Five protons and seven neutrons in the 0g9/2 shell with a Gaussian force: bounds on the lowest I = 1, T = 1 level

Five protons and seven neutrons occupy one j = 9/2 orbit, a finite basis of 20 states, as in the simplest model of ⁹²Rh on a ⁸⁰Zr core. In MeV,
H = −2 n₀ − 1.43 n₁ − 1.39 n₂ − 1.3 n₃ − 0.8 n₄ − 1.15 n₅ − 0.47 n₆ − 1.26 n₇ − 0.3 n₈ − 2.7 n₉,
where n_J counts the pairs of angular momentum J = 0, …, 9 (isospin 1 for even J, 0 for odd). The pair energies come, scaled and rounded, from an attraction ∝ exp(−r²/μ²) that acts only in even partial waves, with μ = 1.5 in units of the oscillator length. Bound E, the lowest of the 39 levels with total spin I = 1 and isospin T = 1.

Bounds are rounded outwards (lower ones down, upper ones up), and the certificate's collected terms down. Gaps and percentages come from the printed numbers.

⟨H⟩ depends only on the mean n_J ≥ 0, so minimizing it under any conditions that every state obeys bounds E from below. There are 12·11/2 = 66 pairs, so E ≥ 66·(−2.7) = −178.2. Written as a sum over pairs, T² fixes Y = n₀ + n₂ + n₄ + n₆ + n₈ at T(T + 1)/2 + 3·12·10/8 = 46. Likewise I² fixes X = 2 n₁ + 6 n₂ + 12 n₃ + 20 n₄ + 30 n₅ + 42 n₆ + 56 n₇ + 72 n₈ + 90 n₉ at I(I + 1) + 12·10·j(j + 1) = 2 + 2970 = 2972. These sum rules give −118.33, at n₀ = 535/18, n₈ = 293/18 and n₉ = 20.

The square of the rank-k multipole operator (k = 2, …, 9) can't be negative. Recoupled into pairs, it is G_k = 12 + 2 Σ R_k(J) n_J ≥ 0, with R_k(J) = −10(−1)^J{9/2 9/2 J; 9/2 9/2 k} (a 6j symbol). The isovector one (k ≥ 1) is G′_k = 36 + 2 (Σ_(J even) − 3 Σ_(J odd)) R_k(J) n_J ≥ 0. The eight holes form pairs too. In a channel of w = 2J + 1 (singlet) or 3(2J + 1) (triplet) states, reordering the operators counts h_J = n_J + w(1 − 2·12/20) ≥ 0 of them, so n₀ ≥ 3/5, n₁ ≥ 3/5, n₂ ≥ 3, n₃ ≥ 7/5, n₄ ≥ 27/5, n₅ ≥ 11/5, n₆ ≥ 39/5, n₇ ≥ 3, n₈ ≥ 51/5 and n₉ ≥ 19/5. The SO(5) quasi-spin Casimir gives n₀ = [(12 − v)(14 − v)/4 + t(t + 1) − 2]/10 at seniority v and reduced isospin t. State counting allows (v, t) = (2, 0), (4, 1), (6, 2), (6, 1), (6, 0) and (8, 1), with n₀ = 14/5, 2, 8/5, 6/5, 1 and 3/5, so n₀ ≤ 14/5.

Of these 28 inequalities the minimum violates 17. Each step imposes the violated one that raises the bound most. Only the closest runners-up are named, and bounds come from the unrounded minima.
1. G₉ = 12 − (92378 n₀ − 75582 n₁ + 50388 n₂ − 27132 n₃ + 11628 n₄ − 3876 n₅ + 969 n₆ − 171 n₇ + 19 n₈ − n₉)/46189 is −47.5 there. Imposing G₉ ≥ 0 gives E ≥ −89.38, at n₀ ≈ 0.992, n₄ ≈ 39.78, n₈ ≈ 5.23 and n₉ = 20. In its place, G′₁ (which was −107) would give −93.19, G′₃ (which was −75) would give −96.83 and G₃ (which was −52) would give −103.45.
2. G′₂ = 36 + (66 n₀ − 174 n₁ + 43 n₂ − 69 n₃ + n₄ + 57 n₅ − 32 n₆ + 96 n₇ − 12 n₈ − 108 n₉)/33 is −28.2 there. Imposing G′₂ ≥ 0 gives E ≥ −81.93, at n₂ ≈ 3.09, n₄ ≈ 34.32, n₇ ≈ 4.45, n₈ ≈ 8.59 and n₉ ≈ 15.55. In its place, G′₁ (which was −107) would give −82.93, n₇ ≥ 3 would give −84.39 and n₅ ≥ 11/5 would give −85.20.
3. G′₁ = 36 − (198 n₀ − 570 n₁ + 174 n₂ − 450 n₃ + 118 n₄ − 234 n₅ + 30 n₆ + 78 n₇ − 90 n₈ + 486 n₉)/99 is −82.4 there. Imposing G′₁ ≥ 0 gives E ≥ −77.29, at n₁ ≈ 5.96, n₂ ≈ 18.93, n₄ ≈ 4.42, n₇ ≈ 4.01, n₈ ≈ 22.65 and n₉ ≈ 10.03. In its place, G₈ (which was −19) would give −78.29.
4. G₃ = 12 − (6006 n₀ + 4550 n₁ + 2093 n₂ − 555 n₃ − 2429 n₄ − 2709 n₅ − 1120 n₆ + 1568 n₇ + 2940 n₈ − 1764 n₉)/3003 is −25.0 there. Imposing G₃ ≥ 0 gives E ≥ −75.21, at n₀ ≈ 5.96, n₁ ≈ 3.52, n₂ ≈ 1.60, n₄ ≈ 18.16, n₅ ≈ 5.86, n₈ ≈ 20.28 and n₉ ≈ 10.62. In its place, G′₉ (which was −15) would give −75.36.
5. Imposing n₆ ≥ 39/5 gives E ≥ −74.01, at n₀ ≈ 2.61, n₁ ≈ 3.12, n₂ ≈ 9.25, n₄ ≈ 8.58, n₅ ≈ 6.44, n₆ = 39/5, n₈ ≈ 17.75 and n₉ ≈ 10.44. In its place, n₇ ≥ 3 would give −74.15.
6. Imposing n₇ ≥ 3 gives E ≥ −73.21, at n₀ ≈ 6.81, n₁ ≈ 2.08, n₃ ≈ 3.12, n₄ ≈ 14.52, n₅ ≈ 2.21, n₆ = 39/5, n₇ = 3, n₈ ≈ 16.88 and n₉ ≈ 9.59. In its place, n₃ ≥ 7/5 would give −73.86.
7. Imposing n₀ ≤ 14/5 gives E ≥ −72.94, at n₀ = 14/5, n₁ ≈ 0.808, n₂ ≈ 7.65, n₃ ≈ 5.67, n₄ ≈ 10.35, n₅ ≈ 0.766, n₆ = 39/5, n₇ = 3, n₈ ≈ 17.40 and n₉ ≈ 9.76. In its place, G₇ (which was −13) would give −72.98.
8. Imposing n₅ ≥ 11/5 gives E ≥ −72.43, at n₀ = 14/5, n₁ ≈ 1.35, n₂ ≈ 7.65, n₃ ≈ 3.95, n₄ ≈ 10.35, n₅ = 11/5, n₆ = 39/5, n₇ = 3, n₈ ≈ 17.40 and n₉ ≈ 9.50.
Now all 28 hold, and G′₂ is no longer tight. For a certificate, subtract the conditions with rounded multipliers, collect terms, and give all 66 pairs the lowest coefficient:
H ≥ H − 0.042298 G₉ − 0.21937 G′₁ − 0.21274 G₃ − 0.045012 h₆ − 1.0391 h₇ − 0.19399 (14/5 − n₀) − 0.35581 h₅ − 1.5984 (Y − 46) − 0.007862 (X − 2972)
≥ 89.6424 − 2.4556 n₀ − 2.4557 n₁ − 2.4556 n₂ − 2.4557 n₃ − 2.4556 n₄ − 2.4557 n₅ − 2.4556 n₆ − 2.4557 n₇ − 2.4556 n₈ − 2.4557 n₉
≥ 89.6424 − 66·2.4557 ≥ −72.44. The unrounded certificate, which isn't printed, proves the stronger −72.43.
Leaving out one group at a time, the linear program falls to −76.57 without the G′_k, to −74.43 without the odd-rank G_k, to −73.89 without the hole pairs and to −72.62 without seniority, and can spare the even-rank G_k.

Trial states in this sector bound E from above. One of greatest G₂, with n_J ≈ 1.40, 1.76, 7.73, 2.81, 9.54, 3.38, 10.68, 4.01, 16.66, 8.04, gives E ≤ −67.99. The best I = 1, T = 1 vector in 1,790 determinants (0.5 s), with n_J ≈ 1.44, 1.64, 7.77, 2.84, 9.51, 3.41, 10.67, 4.08, 16.61, 8.03, gives E ≤ −68.06. The best vector's excess of 4.38 MeV over −72.44 comes from the certificate's terms (multiplier times value in the unrounded state), led by 0.21937·7.77 for G′₁ (39%), 1.0391·1.08 for h₇ (26%), 0.21274·2.82 for G₃ (14%), 0.35581·1.21 for h₅ (10%) and 0.19399·1.36 for (14/5 − n₀) (6%).

For O of the form a†a†a† (T1) or a†a†a (T2), the three-body terms of O†O + OO† ≥ 0 cancel, which leaves 49 matrix conditions on the n_J, of size ≤ 10. Step 8 violates 23, above all T2 at rank 3/2 and isospin 1/2. That one implies −24 n₀ − 16 n₁ − 14 n₂ − 3 n₃ + 18 n₄ + 47 n₅ + 70 n₆ − 3 n₇ − 62 n₈ + 33 n₉ ≥ 0, where step 8 has −146, and this cut alone gives −72.35. With all 49, a minimum (uncertified) has n_J ≈ 2.42, 1.50, 7.45, 3.19, 9.21, 2.94, 10.41, 3.71, 16.51, 8.67.
conditions | E ≥ | gap | time
sum rules | −118.33 | 986% | <1 ms
linear program | −72.43 | 86% | 5 ms
+ T1 | −71.69 | 71% | 40 ms
+ T2 | −70.14 | 41% | 90 ms
Gaps to the upper bound are shares of the 5.10 MeV of binding below −62.96, the mean energy of all T = 1 states. So −70.14 ≤ E ≤ −68.06 MeV, with the lower bound from the T2 row, whose own certificate isn't printed.

For 12 nucleons and I = 1, each isospin has its own value of Y, and so its own two lower bounds and upper bound:
T | levels | linear program | + T1, T2 | E ≤
0 | 14 | −73.76 | −70.92 | −66.43
1 | 39 | −72.43 | −70.14 | −68.06
2 | 13 | −68.99 | −66.65 | −63.99
3 | 4 | −63.77 | −61.73 | −57.89
The best trial state has T = 1, but these figures don't exclude T = 0 as the lowest.